A Delsarte–Yudin test of the mirrors of the reflection group G(3, 3, 3) as a ground state of exp(−r²) on ℂP²

N = 9 pure states of a system with 3 levels act as classical particles. Unit vectors x and y have the distance r = √(1 − |⟨x,y⟩|²). The energy E sums exp(−r²) over all 36 pairs, and E₀ is its minimum. The candidate is the states (|i⟩ − ω|j⟩)/√2 with i < j and ω³ = 1.

Bounds are rounded outwards (lower ones down, upper ones up).

On the same two levels, the other phases give |1 + ω|²/4 = 1/4, 1/4. The 6 states that share one level give 1/4.

With t = |⟨x,y⟩|², a pair has f(t) = exp(t − 1). The zonal polynomials of ℂP² are P₁ = (3t − 1)/2, P₂ = (10t² − 8t + 1)/3, P₃ = (35t³ − 45t² + 15t − 1)/4, … Decimals are calculated from unrounded values, and then rounded.
t | partners n | f | P₁ | P₂ | P₃
1/4 | 8 | 0.47236655 | −1/8 | −1/8 | 31/256
So E/N = ½ Σ n f = 1.8894662. The candidate's structure factors S_k = 1 + Σ n P_k are S₁ = 0, S₂ = 0, S₃ = 63/32, so it's a 2-design. Any configuration's S_k are sums of squares, and for h = Σ c_k P_k,
2E/N = 9c₀ − h(1) + Σ n (f − h) + Σ_(k≥1) c_k S_k.
A bound needs h ≤ f and c₁, c₂, … ≥ 0.

Equality needs h to touch f at the candidate's value of t, tangentially. That takes degree 1, which the design's strength covers. At t = 1/4, f = 0.47236655 and f′ = 0.47236655, so the tangent is h = 0.51173043 + 0.31491104 P₁. The slack f − h = (t − 1/4)² f⁽²⁾(ξ)/2 is nonnegative, like every derivative of f.

Hence E₀/N ≥ (9c₀ − h(1))/2 ≈ (9 × 0.51173043 − 0.82664147)/2. Both slack sums vanish exactly on the candidate, so it is a ground state, and 1.889466 ≤ E₀/N ≤ 1.889467. Newton's products have no negative coefficient on P₁, P₂, …, so the proof works for every f with nonnegative derivatives: the candidate is universally optimal in Cohn and Kumar's sense.